The dipole moment μ_y of methyl vinyl ether from energy bounds alone

Methyl vinyl ether, C₃H₆O, has the SMILES C=COC, whose order numbers its heavy atoms. The conformer taken has these (x, y, z) in Å and their images under x → −x: C1 (0, −0.25, −1.45), C2 (0, 0.85, −0.69), O3 (0, 0.95, 0.66), C4 (0, −0.27, 1.39), H on C1 (0, −1.26, −1.04), H on C1 (0, −0.15, −2.52), H on C2 (0, 1.85, −1.13), H on C4 (0, 0.01, 2.45), H on C4 (0.89, −0.86, 1.16). Ĥ is the Coulomb Hamiltonian of 8 electrons (24 more are frozen) in 7 orbitals: 12a′² 2a″² 13a′² 3a″² of Hartree–Fock (RHF) in cc-pVDZ, and the span of their 3 most occupied MP2 natural virtuals. Its rounded integrals define a finite-basis problem, not the continuum one. Energies are in mEh, with totals counted from E(RHF) = −191.931 Eh. The Fock levels are 12a′ −528 (46% on H), 2a″ −499 (35% on O3), 13a′ −498 (44% on O3), 3a″ −341 (54% on C1), 4a″ 288 (51% on C2), 5a″ 848 and 14a′ 860. Percentages are uncertified weights of orbitals on atoms (all H together) and, below, of vectors in excitations i → a of the RHF determinant (only the largest are listed).

ψ is the lowest of 254 ¹A′ states (in Cs), and A is the dipole moment μ_y, Σqy over all charges q, about the centre of nuclear charge (in D). Operators are projected on these states. Enclose ⟨A⟩ in ψ from the concavity of the lowest energy of Ĥ + λA, using a sharp floor under the second level and these trial states, found anew at each λ in fixed orbitals: configuration interaction truncated by excitation rank. Bounds are rounded outwards. Widths are taken from the printed bounds; other table entries, intermediate steps and diagnostics use unrounded values.

As exceptions, the worked example's bounds on ⟨A⟩, its δ, each λ* and ratios quoted in the text come from the printed numbers. The Ritz bound U is rounded up, and Temple's L down.

Shell by shell, RHF gives −1.5554 (frozen electrons) + 2×0.5360 (12a′) + 2×0.6197 (2a″) − 2×0.9787 (13a′) + 2×0.1195 (3a″) ≈ −0.962. A's spectrum lies between A₋ = −14.3 and A₊ = 8.5. With ψ as a trial state, the lowest ¹A′ level of Ĥ + λ(A + 1) obeys E₀(λ) ≤ E₀(0) + λ(⟨A⟩ + 1). So ⟨A⟩ is enclosed by a Ritz bound U ≥ E₀(0) and Temple's L = E − σ²/(β − E) ≤ E₀(±λ), where E and σ are a trial state's mean energy and spread. β is the second level (at λ = 0, 95% 3a″ → 4a″) rounded down, and is proved by an untimed Cholesky factorization after lifting the lowest state. λ is in mEh per D.

CISDT (131 functions) has U = −37.72. At λ = 10, L = −40.804 − 40.697²/(397 + 40.804) ≈ −44.59, so ⟨A⟩ ≥ −1 + (−44.59 + 37.72)/10 ≈ −1.7. At λ = −10, L = −39.324 − 38.732²/(396 + 39.324) ≈ −42.8, so ⟨A⟩ ≤ −1 + (−37.72 + 42.77)/10 ≈ −0.4.
λ | E | σ | β | L | ⟨A⟩
−50 | −92.48 | 19.1 | 342 | −93.33 | ≤ 0.2
−20 | −45.61 | 35.0 | 385 | −48.47 | ≤ −0.4
−10 | −39.32 | 38.7 | 396 | −42.77 | ≤ −0.4
−5 | −37.94 | 40.0 | 399 | −41.60 | ≤ −0.2
−2 | −37.67 | 40.5 | 400 | −41.42 | ≤ 0.9
0 | −37.73 | 40.7 | 401 | −41.51 | –
2 | −37.97 | 40.9 | 401 | −41.78 | ≥ −3.1
5 | −38.68 | 41.0 | 400 | −42.51 | ≥ −2.0
10 | −40.80 | 40.7 | 397 | −44.59 | ≥ −1.7
20 | −48.55 | 38.7 | 385 | −52.00 | ≥ −1.8
50 | −100.21 | 23.1 | 306 | −101.54 | ≥ −2.3

Summed over excited states, the uncertified curvature −E₀″(0) is χ = 2×2.46²/440 (95% 3a″ → 4a″) + 2×1.43²/568 (92% 2a″ → 4a″) + 2×2.20²/1178 (40% 13a′ → 14a′) + 2×0.762²/1218 (29% 3a″² → 4a″ 5a″) + … ≈ 0.0462. If the uncertainty δ = U − L(0) = 3.79 and χ stayed constant, ±λ would give a width of 2δ/λ + χλ, which is least, 1.2, at λ* = √(7.58/0.0462) ≈ 13. Of the actual 1.3, rounding aside, about 52% comes from the errors of L, 39% from curvature and the rest from the error of U.

For each trial space, trying round λ in a range set by λ*, the excitation gap and A's spread, and with the width in units of 0.115, the distance from RHF's −0.962 to the uncertified true −1.077:
trial | dimension | ms each | δ | λ* | best λ tried | lower | upper | width
RHF | 1 | <0.1 | 130 | 75 | ±50 | −8 | 6 | 120
CISD | 49 | 0.4 | 4.5 | 14 | ±10 | −1.9 | −0.3 | 14
CISDT | 131 | 0.7 | 3.8 | 13 | ±10 | −1.7 | −0.4 | 11
CISDTQ | 218 | 2 | 0.022 | 0.98 | ±1 | −1.122 | −1.031 | 0.79
CISDTQ5 | 248 | 3 | 0.014 | 0.78 | ±1 | −1.114 | −1.040 | 0.64

From CISDT to CISDTQ5, δ shrinks 270-fold and the width 18-fold. The RHF value, −0.9622, is first excluded by CISDTQ, and CISDTQ5 proves that correlation in this space lowers ⟨A⟩ by 0.077 to 0.152 D. ⟨A⟩ is negative, as CISD is the first to prove. Of the uncertified shift, −0.115, changes of occupation (chiefly 2a″ −0.010, 3a″ −0.059, 4a″ +0.063, 5a″ +0.006 and 14a′ +0.006) supply −0.045. The other −0.070 is off-diagonal, A_pq times the density matrix, with its largest terms from 3a″–4a″ (2×2.47×(−0.0109) ≈ −0.054), 3a″–5a″ (2×0.635×(−0.00830) ≈ −0.011) and 2a″–4a″ (2×0.826×(−0.00523) ≈ −0.0086).